Ground-state bootstrap of a tetrahedron of double wells

On the whole of ℝ⁴, with ħ = 1, H = ½(p_x² + p_y² + p_z² + p_w²) + V and
  V = −0.5(x² + y² + z² + w²) + (x⁴ + y⁴ + z⁴ + w⁴) + 0.25(x²y² + y²w² + z²w²) − 0.5(xw + xz + yz).
Bound the ground energy E₀ on both sides.

Bounds, including derived ones, are rounded outwards (lower ones down, upper ones up). Widths, growth factors and percentages come from the printed numbers.

Expanded, V = x⁴ + 0.25x²y² + y⁴ + 0.25y²w² + z⁴ + 0.25z²w² + w⁴ − 0.5x² − 0.5xz − 0.5xw − 0.5y² − 0.5yz − 0.5z² − 0.5w². The ground state is invariant under (x, y, z, w) → (−x, −y, −z, −w) and (x, y, z, w) → (z, w, x, y). The partial derivatives of V are
  V_x = 4x³ + 0.5xy² − x − 0.5z − 0.5w
  V_y = 0.5x²y + 4y³ + 0.5yw² − y − 0.5z
  V_z = 4z³ + 0.5zw² − 0.5x − 0.5y − z
  V_w = 0.5y²w + 0.5z²w + 4w³ − 0.5x − w
Stationarity, ⟨[H, O]⟩ = 0, gives
  O = xp_x: ⟨p_x²⟩ = 4⟨x⁴⟩ + 0.5⟨x²y²⟩ − ⟨x²⟩ − 0.5⟨xz⟩ − 0.5⟨xw⟩
  O = yp_y: ⟨p_y²⟩ = 0.5⟨x²y²⟩ + 4⟨y⁴⟩ + 0.5⟨y²w²⟩ − ⟨y²⟩ − 0.5⟨yz⟩
  O = xp_y − yp_x: −3.5⟨x³y⟩ + 3.5⟨xy³⟩ + 0.5⟨xyw²⟩ − 0.5⟨xz⟩ + 0.5⟨yz⟩ + 0.5⟨yw⟩ = 0
  O = xp_w − wp_x: −4⟨x³w⟩ + 0.5⟨xz²w⟩ + 4⟨xw³⟩ − 0.5⟨x²⟩ + 0.5⟨zw⟩ + 0.5⟨w²⟩ = 0
  O = yp_z − zp_y: −0.5⟨x²yz⟩ − 4⟨y³z⟩ + 4⟨yz³⟩ − 0.5⟨xy⟩ − 0.5⟨y²⟩ + 0.5⟨z²⟩ = 0
  O = zp_w − wp_z: 0.5⟨y²zw⟩ − 3.5⟨z³w⟩ + 3.5⟨zw³⟩ − 0.5⟨xz⟩ + 0.5⟨xw⟩ + 0.5⟨yw⟩ = 0
So E₀ = ⟨ε⟩, with ε = 3x⁴ + 0.75x²y² + 3y⁴ + 0.75y²w² + 3z⁴ + 0.75z²w² + 3w⁴ − x² − xz − xw − y² − yz − z² − w².

Every state has ⟨O†O⟩ ≥ 0, and the ground state also has ⟨O†[H, O]⟩ ≥ 0, as O cannot lower its energy. For O = ∂_x + W, with a polynomial W, these are ⟨P⟩ ≥ 0 and ⟨N⟩ ≥ 0, where
  P = xV_x + W² − W_x, N = ½V_xx − 2WV_x + 0.5|∇W|², and likewise in the other variables.

From below:
  O = ∂_x + 1.1x − 0.2z − 0.2w: P₁ = 4x⁴ + 0.5x²y² + 0.21x² − 0.94xz − 0.94xw + 0.04z² + 0.08zw + 0.04w² − 1.1
  O = ∂_y + 1.1y − 0.2z: P₂ = 0.5x²y² + 4y⁴ + 0.5y²w² + 0.21y² − 0.94yz + 0.04z² − 1.1
  O = ∂_z − 0.2x − 0.2y + 1.1z: P₃ = 4z⁴ + 0.5z²w² + 0.04x² + 0.08xy − 0.94xz + 0.04y² − 0.94yz + 0.21z² − 1.1
  O = ∂_w − 0.2x + 1.1w: P₄ = 0.5y²w² + 0.5z²w² + 4w⁴ + 0.04x² − 0.94xw + 0.21w² − 1.1
  ε − 0.5P₁ − 0.5P₂ − 0.5P₃ − 0.5P₄ = x⁴ + 0.25x²y² + y⁴ + 0.25y²w² + z⁴ + 0.25z²w² + w⁴ − 1.145x² − 0.04xy − 0.06xz − 0.06xw − 1.125y² − 0.06yz − 1.145z² − 0.04zw − 1.125w² + 2.2
This is 0.94 plus a sum of squares, whose exact Gram matrix has size 10.
Hence E₀ ≥ 0.94.

From above:
  O = ∂_x + 2.7x − 0.1z − 0.1w: N₅ = −21.6x⁴ + 0.8x³z + 0.8x³w − 2.7x²y² + 0.1xy²z + 0.1xy²w + 11.4x² + 2.5xz + 2.5xw + 0.25y² − 0.1z² − 0.2zw − 0.1w² + 3.155
  O = ∂_y + 2.7y − 0.1z: N₆ = −2.7x²y² + 0.1x²yz − 21.6y⁴ + 0.8y³z − 2.7y²w² + 0.1yzw² + 0.25x² + 11.4y² + 2.5yz − 0.1z² + 0.25w² + 3.15
  O = ∂_z − 0.1x − 0.1y + 2.7z: N₇ = 0.8xz³ + 0.1xzw² + 0.8yz³ + 0.1yzw² − 21.6z⁴ − 2.7z²w² − 0.1x² − 0.2xy + 2.5xz − 0.1y² + 2.5yz + 11.4z² + 0.25w² + 3.155
  O = ∂_w − 0.1x + 2.7w: N₈ = 0.1xy²w + 0.1xz²w + 0.8xw³ − 2.7y²w² − 2.7z²w² − 21.6w⁴ − 0.1x² + 2.5xw + 0.25y² + 0.25z² + 11.4w² + 3.15
  −ε − 0.17N₅ − 0.17N₆ − 0.17N₇ − 0.17N₈ = 0.672x⁴ − 0.136x³z − 0.136x³w + 0.168x²y² − 0.017x²yz − 0.017xy²z − 0.034xy²w − 0.136xz³ − 0.017xz²w − 0.017xzw² − 0.136xw³ + 0.672y⁴ − 0.136y³z + 0.168y²w² − 0.136yz³ − 0.034yzw² + 0.672z⁴ + 0.168z²w² + 0.672w⁴ − 0.9465x² + 0.034xy + 0.15xz + 0.15xw − 1.006y² + 0.15yz − 0.9465z² + 0.034zw − 1.006w² − 2.1437
This is −3.5 plus a sum of squares, whose exact Gram matrix has size 10.
Hence E₀ ≤ 3.5.

Give weight 1 to x, y, z and w and weight 2 to each momentum. Both conditions, for all O up to a total weight, and stationarity, for products of two such O, form a semidefinite program in the moments. Its least and greatest ⟨H⟩ bound E₀, and its duals are checked exactly. The width between the bounds is relative to the zero-point energy, E₀ − min V ≈ 2.78.

constraints | free moments | lower | upper | width | seconds
⟨V⟩ with position moments only | 25 | −0.6678 | none | — | 0.05
weight 2, without ⟨O†[H, O]⟩ ≥ 0 | 23 | 1.09 | none | — | 0.06
weight 2 (19 operators) | 23 | 1.09 | 3.37 | 0.82 | 0.09
weight 3 (55 operators) | 79 | 2.096 | 2.28 | 0.066 | 0.7
weight 4 (140 operators) | 209 | 2.111098 | 2.1151 | 0.0014 | 17

Trial states give E₀ ≤ 2.137 (Hartree product) and E₀ ≤ 2.111193 (15 oscillator states a variable). The bootstrap's upper bound passes the first at weight 4.

With constraints left out at weight 3, each bound's distance from the opposite end of the best interval, [2.111098, 2.111193], grows by the factor in brackets:

restriction | lower | upper
momenta appear in no product | 2.082 (×1.9) | 3.32 (×7.2)
⟨O†[H, O]⟩ ≥ 0 only to weight 2, stationarity kept | 1.09 (×67) | 3.37 (×7.5)
⟨O†O⟩ only to weight 2 | 1.09 (×67) | 3.37 (×7.5)
no O of weight 3 acts on x or z | 1.52 (×39) | 2.86 (×4.4)
no O of weight 3 acts on y or w | 1.57 (×36) | 2.83 (×4.3)

The same constraints bound other means. The further columns are uncertified.

mean of | certified at weight 3 | a loose optimum at weight 2, without ⟨O†[H, O]⟩ ≥ 0 | Hartree product state
x² | [0.305, 0.345] | 0.5119 | 0.32
y² | [0.297, 0.329] | 0.46 | 0.31
xy | [−0.016, 0.029] | 0.036 | 0 within 10⁻⁴
yw | [−0.019, 0.021] | 0.012 | 0 within 10⁻⁴
x⁴ | [0.276, 0.304] | 0.2621 | 0.27
p_x² | [0.808, 0.876] | 0.54 | 0.81

The loose optimum has ⟨x⁴⟩/⟨x²⟩² = 1.00, as if |x| took a single value, while the true ratio is in [2.31, 3.27]. A Gaussian with variances 0.3, 0.3, 0.3 and 0.3 gives E₀ ≤ 2.215, above the best upper bound by 3.7% of the zero-point energy. The harmonic approximation min V + ½Σω, with min V ≈ −0.668 and ω ≈ 1.56, 1.82, 1.99, 2.29, gives 3.162, which is provably too high.